An electron and a repulsive charge in a hard sphere with an electric field and a magnetic field

In atomic units and without spin, H = ½(p + A)² + 1/r + 2z, with A = 2(−y, x, 0), in the continuum ball r < 2, with ψ = 0 at its wall. Enclose E, the lowest level with L_z = 0. Levels are counted within that sector.

Bounds are rounded outwards (lower ones and floors down, upper ones up). Gaps come from the printed numbers.

Split off U = 2z + 2(x² + y²), which is at least −4 in the ball. The rest, including 2L_z, separates, and local energies bound its first levels:
level | orbital | at least | with U = −4
1 | 1s | 2.363 | −1.637
2 | 2p | 3.430 | −0.570
3 | 3d | 4.961 | 0.961
4 | 2s | 6.433 | 2.433
5 | 4f | 6.858 | 2.858
6 | 3p | 8.619 | 4.619
7 | 5g | 9.087 | 5.087
8 | 4d | 11.351 | 7.351

Try f = (2 − r)Y(0, 0), where Y(ℓ, m) are normalized spherical harmonics with Condon–Shortley signs.
  zY(0, 0) = r[(√3/3)Y(1, 0)], and ⟨r⟩ = 1.
  (x² + y²)Y(0, 0) = r²[(2/3)Y(0, 0) − (2√5/15)Y(2, 0)], and ⟨r²⟩ = 8/7.
With ⟨½p²⟩ = 5/4 and ⟨1/r⟩ = 5/4, E ≤ 1.25 + 1.25 + 32/21 ≤ 4.024, and the variance is 4.188. Temple's bound E ≥ ⟨H⟩ − variance/(ρ − ⟨H⟩) needs a floor ρ under level 2 but above ⟨H⟩, and −0.570 is too low.

To raise it, replace U by sU − 4(1 − s), so that every level rises with s. A floor ρ for one level then stays valid at larger s. There, each negative root of (H − ρ)v = μ(H − ρ)²v in a basis gives a floor ρ + 1/μ for one of the levels below (Lehmann). With 105 polynomials, and each s chosen beforehand from their Ritz values:
s | floor used | new floors, from level 1 | seconds, given the matrices
0.35 | 7.351 for level 8 | 0.088, 1.327, 2.918, 4.391, 4.905, 6.445, 7.200 | 0.005
0.45 | 7.200 for level 7 | 0.486, 1.886, 3.459, 4.931, 5.478, 6.983 | 0.004
0.7 | 6.983 for level 6 | 1.363, 3.255, 4.786, 6.228, 6.891 | 0.004
0.8 | 6.891 for level 5 | 1.682, 3.778, 5.312, 6.723 | 0.004
1 | 6.723 for level 4 | 2.279, 4.769, 6.361 | 0.004
With ρ = 4.769 as the floor for level 2, the single function f gives E ≥ 4.0238 − 4.188/0.7452 ≥ −1.6. Three orthogonal functions, each normalized, do better:
function | row of H | row of H² | coefficient
(2 − r)Y(0, 0) | 4.024, 1.234, −0.823 | 20.38, 10.31, −8.36 | 5
r(2 − r)Y(1, 0) | 1.234, 4.833, 1.333 | 10.31, 31.10, 13.55 | −3
r²(2 − r)Y(2, 0) | −0.823, 1.333, 7.189 | −8.36, 13.55, 69.34 | 1
That mixture has ⟨H⟩ ≈ 98.038/35 ≈ 2.801, ⟨H²⟩ ≈ 384.54/35 ≈ 10.99 and variance 3.14, so 1.2 ≤ E ≤ 2.9.

Lehmann's lower bound is Temple's for the best mixture. Here it and Ritz's upper bound use polynomials in r, x, y and z that vanish at the wall, and Δ ≈ 2.49 is the distance to level 2.
degree | functions | Lehmann from 4.769 | Ritz | gap/Δ | seconds, given the matrices
1 | 1 | −1.6 | 4.1 | 2.3 | 0.003
2 | 3 | 0.6 | 3.2 | 1.0 | 0.003
3 | 6 | 2.01 | 2.58 | 0.23 | 0.003
4 | 10 | 2.23 | 2.37 | 0.056 | 0.003
5 | 15 | 2.270 | 2.299 | 0.012 | 0.003
7 | 28 | 2.27941 | 2.28010 | 2.8e-4 | 0.003
9 | 45 | 2.279570 | 2.279610 | 1.6e-5 | 0.004
11 | 66 | 2.2796020 | 2.2796032 | 4.8e-7 | 0.005
The first floor, −0.570, is below E itself.

The best function has ⟨z⟩ ≈ −0.980 (f has 0) and ⟨x² + y²⟩ ≈ 0.418 (f has 0.762), and its largest weights are 0.4062 on Y(0, 0), 0.3961 on Y(1, 0), 0.1537 on Y(2, 0), 0.0367 on Y(3, 0) and 0.0064 on Y(4, 0) (uncertified).

Scaling the applied fields:
factor | steps in s | level 2's floor before | after | lower | upper
0.1 | 1 | 3.030 | 3.447 | 2.36490 | 2.36491
0.3 | 1 | 2.230 | 3.580 | 2.37060 | 2.37061
0.7 | 4 | 0.630 | 4.189 | 2.34688 | 2.34689
1 | 5 | −0.570 | 4.769 | 2.27960 | 2.27961
1.3 | 7 | −1.770 | 5.269 | 2.17779 | 2.17780